The magnetization curve of the spin-(1, ½, ½) Heisenberg distorted diamond chain

Each cell n ∈ ℤ has spins aₙ, bₙ and cₙ of lengths 1, ½ and ½ (ħ = 1), and

H = H₀ − h Sᶻ_total, with H₀ = Σₙ [aₙ·bₙ + cₙ·aₙ₊₁ − 1.5 bₙ·cₙ + 1.5 (aₙ·cₙ + bₙ·aₙ₊₁)].

Bound M, the ground state's Sᶻ per cell, for h ≥ 0.

Bounds on energies, M and h are rounded outwards (lower ones down, upper ones up). Widths come from the printed bounds.

Let e(h) be the ground-state energy per cell. At h = 1.2, the translates of

K = 0.75 a₁·b₁ + 0.25 a₂·b₂ + c₁·a₂ + 0.75 b₁·c₁ − 2.25 b₂·c₂ + 0.5 a₁·c₁ + a₂·c₂ + 1.5 b₁·a₂ − 0.25 aᶻ₁ − 0.95 aᶻ₂ − bᶻ₁ − 0.2 bᶻ₂ − 0.75 cᶻ₁ − 0.45 cᶻ₂

add up to H. The lowest sectors of K begin at −3.772 for total Sᶻ = −1 (30 states), −4.232 for 0 (36), −4.270 for 1 (30) and −3.962 for 2 (17). So e(1.2) ≥ −4.270.

Below, L ≤ e comes in the same way from clusters of up to eight spins, with the best added operator that cancels between translates. These are separate certificates, which are not printed, and L(1.2) = −4.102 improves on the bound from K. A matrix-product state with ⟨H₀⟩ ≤ ε and magnetization m (both rounded safely) gives e ≤ U = ε − hm, rounded up. Reversing all spins shows that M ≥ 0 for h > 0. A ground state at h is a trial state at h′, so (h′ − h)M ≤ U(h) − L(h′), and the best h′ on each side gives the last column. A cluster certificate proves M = 2 for h > 5.001.

h | ε | m | U | L | proved M
0 | −3.9269 | 0 | −3.9269 | −4.006 | within ±0.12
0.4 | −3.9269 | 0 | −3.9269 | −4.006 | 0 to 0.22
0.8 | −3.8384 | 0.1326 | −3.9444 | −4.018 | 0 to 0.38
1.2 | −3.6933 | 0.2784 | −4.0273 | −4.102 | 0.02 to 0.52
1.6 | −3.4968 | 0.4187 | −4.1667 | −4.243 | 0.18 to 0.66
2 | −3.2374 | 0.5627 | −4.3628 | −4.439 | 0.32 to 0.81
2.4 | −2.9062 | 0.7131 | −4.6176 | −4.691 | 0.46 to 0.96
2.8 | −2.4939 | 0.8716 | −4.9343 | −5.004 | 0.61 to 1.12
3.2 | −2.002 | 1.0356 | −5.3159 | −5.38 | 0.78 to 1.28
3.6 | −1.4321 | 1.2032 | −5.7636 | −5.824 | 0.95 to 1.43
4 | −0.8093 | 1.3671 | −6.2777 | −6.335 | 1.13 to 1.56
4.4 | −0.1111 | 1.5333 | −6.8576 | −6.9 | 1.30 to 1.73
4.8 | 0.8433 | 1.7401 | −7.5091 | −7.548 | 1.52 to 1.92
5.2 | 2.125 | 2 | −8.275 | −8.275 | 2

The trial states stay at m ≈ 0 from h = 0 to 0.4, but with U − L up to 0.0791 there, M is held only loosely. The trial state at h = 0 has, averaged over n, ⟨aₙ·bₙ⟩ = −0.597, ⟨cₙ·aₙ₊₁⟩ = −0.597, ⟨bₙ·cₙ⟩ = 0.240, ⟨aₙ·cₙ⟩ = −0.791 and ⟨bₙ·aₙ₊₁⟩ = −0.791.

At h = 0.4, the rows 0 and 1.2 give (−4.006 + 3.9269)/0.4 ≤ M ≤ (−3.9269 + 4.102)/0.8. That interval depends on the cluster (a run of sites in the order a₁, b₁, c₁, a₂, …) as follows. The row a₁…c₂ beats the −4.270 of K on the same cluster, because K has only simple weights and no other added operator.

best of up to three clusters of each length, by the sum of both L | L(0) | L(1.2) | M(0.4) | width, as a part of saturation | time
a₁…a₂ | −4.165 | −4.541 | 0 to 0.77 | 39% | 0.06 s
a₁…b₂ | −4.165 | −4.445 | 0 to 0.65 | 33% | 0.1 s
a₁…c₂ | −4.158 | −4.204 | 0 to 0.35 | 18% | 0.2 s
a₁…a₃ | −4.007 | −4.137 | 0 to 0.27 | 14% | 0.8 s
first table (up to 8 spins) | −4.006 | −4.102 | 0 to 0.22 | 11% | 3 s

The rounded table can't prove an exactly flat plateau, but it limits how wide one can be. A state of magnetization M has ⟨H₀⟩ ≥ L + hM for every row of the first table. To be a ground state it must lie at or below every trial energy, which is possible only between the fields listed here for chosen values of M.

M | ⟨H₀⟩ ≥ | lowest h | highest h
0 | −4.006 | 0 | (−3.6933 + 4.006)/0.2784 ≤ 1.13
1 | −2.18 | (−2.18 + 2.9062)/(1 − 0.7131) ≥ 2.53 | (−1.4321 + 2.18)/(1.2032 − 1) ≤ 3.69